Mn²³⁺, 1s3p ³P°: a two-sided bound from the variance of an open-shell trial state

Electrons 1 and 2 move around a fixed nucleus of charge 25. Their distances from it are a and b, and from each other u, and ∇ acts on the coordinates of both. E is the second level with orbital angular momentum 1 and odd parity whose spatial part is antisymmetric in 1 and 2. In units of 1/25 bohr and 625 hartree
  H = −∇²/2 + V, with V = −1/a − 1/b + 1/(25u).
The task is to bound E from both sides, without a basis set.

The configurations are |a − b| ≤ u ≤ a + b. The cosines of the triangle's angles at 1, 2 and the nucleus are c₁ = (a² + u² − b²)/(2au), c₂ = (b² + u² − a²)/(2bu) and c = (a² + b² − u²)/(2ab). States of this symmetry can be taken to be ψ = z₁F(a, b, u) − z₂F(b, a, u), where z₁ and z₂ are the electrons' z coordinates. With Δ = ∇²,
  |∇a|² = 1, |∇b|² = 1, |∇u|² = 2, ∇a·∇b = 0, ∇a·∇u = c₁, ∇b·∇u = c₂, Δa = 2/a, Δb = 2/b, Δu = 4/u.
Hψ has the same form, with F replaced by
  VF − ΔF/2 − (∂F/∂a)/a − (∂/∂u)(F(a, b, u) + F(b, a, u))/u.

Let E₊ be the next level of this symmetry above E, and E₋ the one below. On these states (H − E)(H − E₊) ≥ 0 and (H − E₋)(H − E) ≥ 0, as no level lies between. For a trial state with E₋ < ⟨H⟩ < E₊ and variance σ² = ⟨H²⟩ − ⟨H⟩², that gives
  ⟨H⟩ − σ²/(E₊ − ⟨H⟩) ≤ E ≤ ⟨H⟩ + σ²/(⟨H⟩ − E₋) (the Temple–Kato inequalities).
E₋ may be replaced by a variational upper bound that is still below ⟨H⟩. E₊ may be replaced by a proved lower bound that is still above ⟨H⟩, but not by a variational estimate, which is too high. So first bound E₊ from below.

Leaving out the repulsion can only lower each level. In what is left, K = −∇²/2 − 1/a − 1/b, the electrons move independently in hydrogen-like orbitals of energy −1/(2n²). Its lowest states of this symmetry are 1s2p, 1s3p, 1s4p and so on, so this alone gives E₊ ≥ −17/32 ≈ −0.531. From here on, proved bounds are rounded outwards at each step, starting from unrounded values. The final window comes from the printed bounds, as does its share of the binding energy, which is rounded up.

To keep part of the repulsion, use Bazley's projection. For orthonormal states |i⟩ and the matrix U with entries ⟨i|u|j⟩, Cauchy–Schwarz gives 1/u ≥ Σ|i⟩(U⁻¹)ᵢⱼ⟨j|. Take the N lowest states of K. Then H is above an operator that is K + U⁻¹/25 on their span, and K on the rest.
  state | level of K | its row of U, up to the diagonal
  1s2p | −5/8 | 5.3814
  1s3p | −5/9 | −1.6502, 12.6368
  1s4p | −17/32 | −0.6706, −3.7117, 23.0720
E₊ is at least the smaller of the N × N matrix's third eigenvalue and the first level of K that is left out.
  N | third eigenvalue | first level left out
  3 | −0.5294 | −0.5200
With the exact U, N = 3 proves E₊ ≥ −0.5294.

For the level below, the trial state with F = exp(−0.49a − b) proves E₋ ≤ −0.616.

Now take F = P exp(−S), with S = αa + βb, where α < β, so that electron 1 is the outer one. Then
  VF − ΔF/2 = (WP + ∇S·∇P − ΔP/2) exp(−S), with W = V + ΔS/2 − |∇S|²/2 = (α − 1)/a + (β − 1)/b + 1/(25u) − α²/2 − β²/2.
The variance is the squared norm of (H − ⟨H⟩)ψ for a normalized ψ. Minimizing σ² itself can drift to the higher, more diffuse levels, where it is smaller. A large variational calculation, which is no part of the proof, puts E near e = −0.5515 (computed), so minimize ⟨(H − e)²⟩ = σ² + (⟨H⟩ − e)² instead.
Each round shows how much of the variance lies in a few regions, which are set from that calculation, but chooses its term by scanning a fixed list of 35 terms for P. Any that push α too low or above 0.94β are set aside. The best of the rest, one of the next four and a few drawn at random are shortlisted and optimized more precisely, and the best of them is kept. The tables leave out near-ties with it. For each state that is kept, P is optimized again after S is rounded. These rounds are only computed, and the last state is then treated rigorously.

The outer orbital has one radial node, so start with S = 0.324a + b and P = −6.18 + a.
Then ⟨H⟩ ≈ −0.5514447 and σ² ≈ 3.3×10⁻⁶. Temple's correction is about 3.3×10⁻⁶/0.022 ≈ 1.5×10⁻⁴.

Round 1. Of six regions, which may overlap, those with the most variance are:
  region | probability | share of σ²
  u < 5 | 9% | 92%
  max(a, b) < 4 | 8% | 89%
  c > 0.8 | 10% | 39%
Some shortlisted terms have these values of ∇S·∇g − Δg/2:
  g = au: −2a/u − u/a − c₁ + αu + αac₁ + βac₂
  g = u/(4 + u): −2/(u(4 + u)) + αc₁/(4 + u) + βc₂/(4 + u) + 4/(4 + u)² − αuc₁/(4 + u)² − βuc₂/(4 + u)² − 2u/(4 + u)³
  g = ab²: −3a − b²/a + αb² + 2βab
  g = a²: 2αa − 3
With all the parameters optimized again for each shortlisted term:
  term | its coefficient | ⟨(H − e)²⟩
  au | no gain (meaning under about 1%)
  au/(4 + u) | −0.018 | 2.80×10⁻⁶
  u/(4 + u) | −0.15 | 1.58×10⁻⁶
  (a − b)²/(2 + a + b)² | no gain
  ab² | no gain
  a² | no gain
Keep u/(4 + u). Rounded, S = 0.325a + b and P = −6.09 + a − 0.15u/(4 + u).
Then ⟨H⟩ ≈ −0.5514433 and σ² ≈ 1.6×10⁻⁶. Temple's correction is about 1.6×10⁻⁶/0.022 ≈ 7.3×10⁻⁵.

Round 2. Of six regions, which may overlap, those with the most variance are:
  region | probability | share of σ²
  u < 5 | 9% | 61%
  max(a, b) < 4 | 9% | 52%
  c > 0.8 | 10% | 25%
Some shortlisted terms have these values of ∇S·∇g − Δg/2:
  g = a³: 3αa² − 6a
With all the parameters optimized again for each shortlisted term:
  term | its coefficient | ⟨(H − e)²⟩
  (a² + b² − u²)/(2 + a + b)² | −0.037 | 1.24×10⁻⁶
  a³ | 0.00036 | 1.18×10⁻⁶
  bu/(2 + a + b)² | no gain
  a² | no gain
  au | 0.00062 | 1.11×10⁻⁶
Keep au. Rounded, S = 0.325a + b and P = −6.1 + a − 0.19u/(4 + u) + 0.0006au.
Then ⟨H⟩ ≈ −0.5514465 and σ² ≈ 1.1×10⁻⁶. Temple's correction is about 1.1×10⁻⁶/0.022 ≈ 5.0×10⁻⁵.

Round 3. Of six regions, which may overlap, those with the most variance are:
  region | probability | share of σ²
  u < 5 | 9% | 74%
  max(a, b) < 4 | 9% | 65%
  c > 0.8 | 9% | 17%
Some shortlisted terms have these values of ∇S·∇g − Δg/2:
  g = a²b: −a²/b − 3b + 2αab + βa²
  g = u³: −12u + 3αu²c₁ + 3βu²c₂
With all the parameters optimized again for each shortlisted term:
  term | its coefficient | ⟨(H − e)²⟩
  (a − b)²/(4 + u) | no gain
  a²b | −0.000012 | 1.09×10⁻⁶
  au/(4 + u) | 0.026 | 1.02×10⁻⁶
  a³ | 0.00035 | 7.24×10⁻⁷
  u³ | −0.000024 | 9.71×10⁻⁷
Keep a³. Rounded, S = 0.332a + b and P = −6.18 + a − 0.2u/(4 + u) + 0.0007au + 0.00037a³.
Then ⟨H⟩ ≈ −0.55144819 and σ² ≈ 7.3×10⁻⁷. Temple's correction is about 7.3×10⁻⁷/0.022 ≈ 3.3×10⁻⁵.

Round 4. Of six regions, which may overlap, those with the most variance are:
  region | probability | share of σ²
  u < 5 | 9% | 66%
  max(a, b) < 4 | 8% | 55%
  c > 0.8 | 9% | 21%
Some shortlisted terms have these values of ∇S·∇g − Δg/2:
  g = bu²: −6b − u²/b − 2uc₂ + βu² + 2αbuc₁ + 2βbuc₂
  g = a²u: −2a²/u − 3u − 2ac₁ + 2αau + αa²c₁ + βa²c₂
With all the parameters optimized again for each shortlisted term:
  term | its coefficient | ⟨(H − e)²⟩
  bu² | −0.000011 | 7.08×10⁻⁷
  a²u | −0.000089 | 5.90×10⁻⁷
  (a² + b² − u²)/(2 + a + b)² | −0.017 | 6.91×10⁻⁷
  a²b | −0.000013 | 7.06×10⁻⁷
  a² | 0.028 | 4.72×10⁻⁷
Keep a². Rounded, S = 0.367a + b and P = −7.7 + a − 0.28u/(4 + u) + 0.001au + 0.0022a³ + 0.029a².
Then ⟨H⟩ ≈ −0.55144988 and σ² ≈ 4.8×10⁻⁷. Temple's correction is about 4.8×10⁻⁷/0.022 ≈ 2.2×10⁻⁵.

Round 5. Of six regions, which may overlap, those with the most variance are:
  region | probability | share of σ²
  u < 5 | 9% | 66%
  max(a, b) < 4 | 8% | 58%
  c > 0.8 | 10% | 19%
Some shortlisted terms have these values of ∇S·∇g − Δg/2:
  g = au²: −6a − u²/a − 2uc₁ + αu² + 2αauc₁ + 2βauc₂
  g = u: −2/u + αc₁ + βc₂
  g = b²/(2 + a + b)²: −3/(2 + a + b)² + 2βb/(2 + a + b)² + 2b²/(a(2 + a + b)³) + 6b/(2 + a + b)³ − 2αb²/(2 + a + b)³ − 2βb²/(2 + a + b)³ − 6b²/(2 + a + b)⁴
With all the parameters optimized again for each shortlisted term:
  term | its coefficient | ⟨(H − e)²⟩
  au² | −0.000067 | 3.82×10⁻⁷
  bu² | −0.000019 | 4.57×10⁻⁷
  au/(4 + u) | 0.060 | 3.03×10⁻⁷
  u | no gain
  b²/(2 + a + b)² | −0.11 | 3.92×10⁻⁷
  (a² + b² − u²)/(2 + a + b)³ | −0.11 | 4.52×10⁻⁷
Keep au/(4 + u). Rounded, S = 0.366a + b and P = −7.66 + a − 0.42u/(4 + u) + 0.00002au + 0.00224a³ + 0.025a² + 0.06au/(4 + u).
Then ⟨H⟩ ≈ −0.55145025 and σ² ≈ 3.0×10⁻⁷. Temple's correction is about 3.0×10⁻⁷/0.022 ≈ 1.4×10⁻⁵.

Round 6. Of six regions, which may overlap, those with the most variance are:
  region | probability | share of σ²
  u < 5 | 9% | 67%
  min(a, b) < 0.5 | 8% | 15%
  max(a, b) < 4 | 8% | 71%
Some shortlisted terms have these values of ∇S·∇g − Δg/2:
  g = 1/(2 + a + b)²: 2/(a(2 + a + b)³) + 2/(b(2 + a + b)³) − 2α/(2 + a + b)³ − 2β/(2 + a + b)³ − 6/(2 + a + b)⁴
  g = b³/(2 + a + b)²: −6b/(2 + a + b)² + 3βb²/(2 + a + b)² + 2b³/(a(2 + a + b)³) + 8b²/(2 + a + b)³ − 2αb³/(2 + a + b)³ − 2βb³/(2 + a + b)³ − 6b³/(2 + a + b)⁴
With all the parameters optimized again for each shortlisted term:
  term | its coefficient | ⟨(H − e)²⟩
  a²u | no gain
  1/(2 + a + b)² | no gain
  (a² + b² − u²)/(2 + a + b)³ | −0.12 | 2.80×10⁻⁷
  u²/(2 + a + b) | no gain
  b³/(2 + a + b)² | −0.046 | 2.13×10⁻⁷
Keep b³/(2 + a + b)². Rounded, S = 0.366a + b and P = −7.68 + a − 0.39u/(4 + u) + 0.0001au + 0.00222a³ + 0.0256a² + 0.055au/(4 + u) − 0.05b³/(2 + a + b)².
Then ⟨H⟩ ≈ −0.55145038 and σ² ≈ 2.1×10⁻⁷. Temple's correction is about 2.1×10⁻⁷/0.022 ≈ 9.5×10⁻⁶.

Round 7. Of six regions, which may overlap, those with the most variance are:
  region | probability | share of σ²
  u < 5 | 9% | 63%
  min(a, b) < 0.5 | 8% | 17%
  max(a, b) < 4 | 8% | 55%
Some shortlisted terms have these values of ∇S·∇g − Δg/2:
  g = b: β − 1/b
  g = abu: −2ab/u − au/b − bu/a − ac₂ − bc₁ + αbu + βau + αabc₁ + βabc₂
  g = a² + b² − u²: 2αa + 2βb − 2αuc₁ − 2βuc₂
With all the parameters optimized again for each shortlisted term:
  term | its coefficient | ⟨(H − e)²⟩
  (a² + b² − u²)/(2 + a + b)³ | −0.089 | 2.01×10⁻⁷
  a²b | no gain
  b | no gain
  abu | no gain
  a² + b² − u² | 0.00083 | 1.86×10⁻⁷
Keep a² + b² − u². Rounded, S = 0.366a + b and P = −7.68 + a − 0.37u/(4 + u) + 0.002au + 0.00219a³ + 0.0247a² + 0.045au/(4 + u) − 0.06b³/(2 + a + b)² + 0.00083(a² + b² − u²).
Then ⟨H⟩ ≈ −0.55145047 and σ² ≈ 1.9×10⁻⁷. Temple's correction is about 1.9×10⁻⁷/0.022 ≈ 8.6×10⁻⁶.

Round 8. Of six regions, which may overlap, those with the most variance are:
  region | probability | share of σ²
  u < 5 | 9% | 63%
  min(a, b) < 0.5 | 8% | 21%
  max(a, b) < 4 | 8% | 54%
Some shortlisted terms have these values of ∇S·∇g − Δg/2:
  g = a⁴: 4αa³ − 10a²
With all the parameters optimized again for each shortlisted term:
  term | its coefficient | ⟨(H − e)²⟩
  b | no gain
  (a² + b² − u²)/(2 + a + b)³ | −0.16 | 1.54×10⁻⁷
  a⁴ | no gain
  a²u | −0.000073 | 1.75×10⁻⁷
Keep (a² + b² − u²)/(2 + a + b)³. Rounded, S = 0.366a + b and P = −7.64 + a − 0.4u/(4 + u) + 0.0026au + 0.0022a³ + 0.0237a² + 0.042au/(4 + u) − 0.06b³/(2 + a + b)² + 0.0012(a² + b² − u²) − 0.15(a² + b² − u²)/(2 + a + b)³.
Then ⟨H⟩ ≈ −0.55145046 and σ² ≈ 1.6×10⁻⁷. Temple's correction is about 1.6×10⁻⁷/0.022 ≈ 7.3×10⁻⁶.
In one more round, the best usable term cuts ⟨(H − e)²⟩ by less than the 8% required after round 5, so stop here.

For the last state kept, quadrature with rigorous error bounds gives ⟨H⟩ ≈ −0.551450462 and σ² ≤ 1.56×10⁻⁷. The corrections are at most 1.56×10⁻⁷/0.0220 ≤ 7.10×10⁻⁶ below and 1.56×10⁻⁷/0.0645 ≤ 2.42×10⁻⁶ above, which proves −0.55145757 ≤ E ≤ −0.55144804.

The window is 9.5×10⁻⁶ wide, at most 1.9×10⁻⁴ of the binding energy below the continuum at −0.5. For comparison, the large variational calculation gives E ≈ −0.55145 (computed).